How small can Gd⁶⁺ be?

The gadolinium ion Gd⁶⁺ has 58 electrons and a fixed nucleus, with H = Σᵢ(−½∇ᵢ² − 64/rᵢ) + W (continuum, nonrelativistic, atomic units), where W sums 1/rᵢⱼ over 1653 pairs. What do bounds on energies prove about ⟨Σrᵢ⟩, ⟨Σrᵢ²⟩ and ⟨Σ1/rᵢ²⟩ in an exact ground state, of energy E?

Bounds are rounded outwards (lower ones down, upper ones up), as are the two percentages that pin ⟨Σ1/rᵢ²⟩. The gap and percentages come from the printed numbers.

The Hartree–Fock determinant [Kr] 4d¹⁰ 4f⁷ 5s² 5p³ ¹¹S gives E ≤ −10811. So for an observable A and any number t, a lower bound L on H + tA gives, in the ground state, t⟨A⟩ ≥ L − E ≥ L + 10811. Smearing the 58 electrons to Gaussians of width s lowers their repulsion, and their difference from a screening charge (charges q shaped like exp(−r²/a²)) has a positive Coulomb energy. Dropping that square gives Onsager's inequality W ≥ Σᵢu(rᵢ) − D, with u(r) = maxₛ[Σq erf(r/√(a² + s²))/r − 1/(√(2π)s)] and D = ΣΣqq′/√(π(a² + a′²)). That leaves independent electrons, whose lowest levels we add up. At t = 0, (q, a) = (2.1, 0.025), (7.6, 0.078), (18.5, 0.21), (28.7, 0.63) gives D ≤ 4070.68 (the unrounded sum of self-energies near 70.4, 295, 650, 522 and cross terms near 220, 207, 108, 708, 388, 902). At a few radii, with one term for each Gaussian and the smeared electron's self-energy last, adding the terms as rounded:

r | best s | u(r) | screened charge 64 − ru
0.01 | 0.016 | 77 + 107 + 99 + 51 − 25 = 309 | 60.9
0.03 | 0.021 | 56 + 101 + 98 + 51 − 19 = 287 | 55.4
0.1 | 0.041 | 20.9 + 67.8 + 90.9 + 50.9 − 9.7 = 220.8 | 41.9
0.3 | 0.098 | 7.0 + 25.3 + 57.5 + 47.3 − 4.1 = 133.0 | 24.1
1 | 0.32 | 2.10 + 7.60 + 18.50 + 27.40 − 1.25 = 54.35 | 9.7
3 | 1.3 | 0.70 + 2.53 + 6.16 + 9.53 − 0.31 = 18.61 | 8.2

Lower bounds on the filled levels of −½∇² − 64/r + u are 1s² −1752.67, 2s² −284.98, 2p⁶ −272.55, 3s² −66.29, 3p⁶ −60.54, 3d¹⁰ −49.54, 4s² −16.11, 4p⁶ −13.79, 4d¹⁰ −9.56, 5s² −4.98, 5p⁶ −4.27, 4f⁴ −4.25, so E ≥ −6964.96 − 4070.68 ≥ −11036. That gap, 225 or 2.1% of the upper bound's size, gets divided by t, so t can't be small, while a large t distorts the atom.

The virial theorem puts the kinetic energy at T ≤ 11036. Hardy's inequality gives ⟨Σ1/rᵢ²⟩ ≤ 8T ≤ 88288. Filling oscillator shells, 2 × 1.5 + 6 × 2.5 + 12 × 3.5 + 20 × 4.5 + 18 × 5.5 = 249, gives ⟨Σrᵢ²⟩ ≥ 249²/2T ≥ 2.8. Filling hydrogenic ones gives ⟨Σ1/rᵢ⟩ ≤ 2√((2/2 + 8/8 + 18/18 + 30/32)T) ≤ 417, so ⟨Σrᵢ⟩ ≥ 58²/417 ≥ 8.0. Adding tA to the one-electron potential, and refitting the screening, gives, around the best t:

A | t | L | ⟨A⟩
Σ1/rᵢ² | −0.02 | −11503 | ≤ 34600
Σ1/rᵢ² | −0.05 | −12417 | ≤ 32120
Σ1/rᵢ² | −0.1 | −15430 | ≤ 46190
Σ1/rᵢ² | 0.03 | −10468 | ≥ 11433
Σ1/rᵢ² | 0.07 | −9873 | ≥ 13400
Σ1/rᵢ² | 0.15 | −9001 | ≥ 12066
Σrᵢ | 50 | −9972 | ≥ 16.7
Σrᵢ | 100 | −9061 | ≥ 17.5
Σrᵢ | 200 | −7428 | ≥ 16.9
Σrᵢ² | 50 | −10488 | ≥ 6.4
Σrᵢ² | 100 | −10093 | ≥ 7.1
Σrᵢ² | 200 | −9442 | ≥ 6.8

With the term 100r², (q, a) = (1.5, 0.022), (5.4, 0.061), (11.9, 0.15), (39.1, 0.36) gives D ≤ 5206.11 and, per electron, the lower bounds 1s² −1720.59, 2s² −253.73, 2p⁶ −241.10, 3s² −35.02, 3p⁶ −29.31, 3d¹⁰ −18.49, 4s² 24.89, 4p⁶ 27.22, 4d¹⁰ 31.12, 4f¹² 34.64, so H + tA ≥ −4886.06 − 5206.11 ≥ −10093. Hence ⟨Σrᵢ²⟩ ≥ (−10093 + 10811)/100 ≥ 7.1. Compared with t = 0, this filling has 8 more in 4f, with 2 fewer in 5s and 6 fewer in 5p.

With the term 100r, (q, a) = (1.7, 0.023), (5.3, 0.063), (12.8, 0.15), (38.1, 0.36) gives D ≤ 5293.35 and, per electron, the lower bounds 1s² −1713.41, 2s² −241.46, 2p⁶ −229.82, 3s² −15.63, 3p⁶ −10.40, 3d¹⁰ −0.69, 4s² 47.72, 4p⁶ 49.93, 4d¹⁰ 53.69, 4f¹² 57.54, so H + tA ≥ −3766.82 − 5293.35 ≥ −9061. Hence ⟨Σrᵢ⟩ ≥ (−9061 + 10811)/100 ≥ 17.5.

The term −0.05/r² lowers the effective l of s states to √(¼ − 0.1) − ½ = −0.11. Then (q, a) = (2, 0.021), (7.1, 0.07), (19.1, 0.2), (28.8, 0.63) gives D ≤ 4178.11 and, per electron, the lower bounds 1s² −2287.17, 2s² −335.52, 2p⁶ −282.85, 3s² −76.44, 3p⁶ −62.25, 3d¹⁰ −49.75, 4s² −18.56, 4p⁶ −14.18, 4d¹⁰ −9.61, 5s² −5.40, 5p⁶ −4.30, 4f⁴ −4.21, so H + tA ≥ −8238.10 − 4178.11 ≥ −12417. Hence ⟨Σ1/rᵢ²⟩ ≤ (−12417 + 10811)/(−0.05) ≤ 32120.

For comparison, per electron in the determinant's (not canonical) orbitals:

subshell | ⟨1/r²⟩ | ⟨r⟩ | ⟨r²⟩
1s | 8078 | 0.0237 | 0.000751
2s | 884 | 0.101 | 0.0119
2p | 295 | 0.0855 | 0.00886
3s | 190 | 0.260 | 0.0770
3p | 63.4 | 0.250 | 0.0721
3d | 36.2 | 0.222 | 0.0576
4s | 45.2 | 0.586 | 0.387
4p | 14.7 | 0.601 | 0.410
4d | 7.52 | 0.637 | 0.468
4f | 3.41 | 0.761 | 0.710
5s | 8.34 | 1.36 | 2.07
5p | 2.69 | 1.46 | 2.37
sum over all 58 | 21119 | 28.6 | 25.4

So ⟨Σ1/rᵢ²⟩, of which 1s supplies 76%, is pinned between 63% and 153% of the determinant's value. The bound on ⟨Σrᵢ⟩ reaches 61% (from T alone, 28%), and that on ⟨Σrᵢ²⟩, of which 5p supplies 28%, reaches 28% (from T alone, 11%). Neither gets an upper bound, since for t < 0 the energy is unbounded below.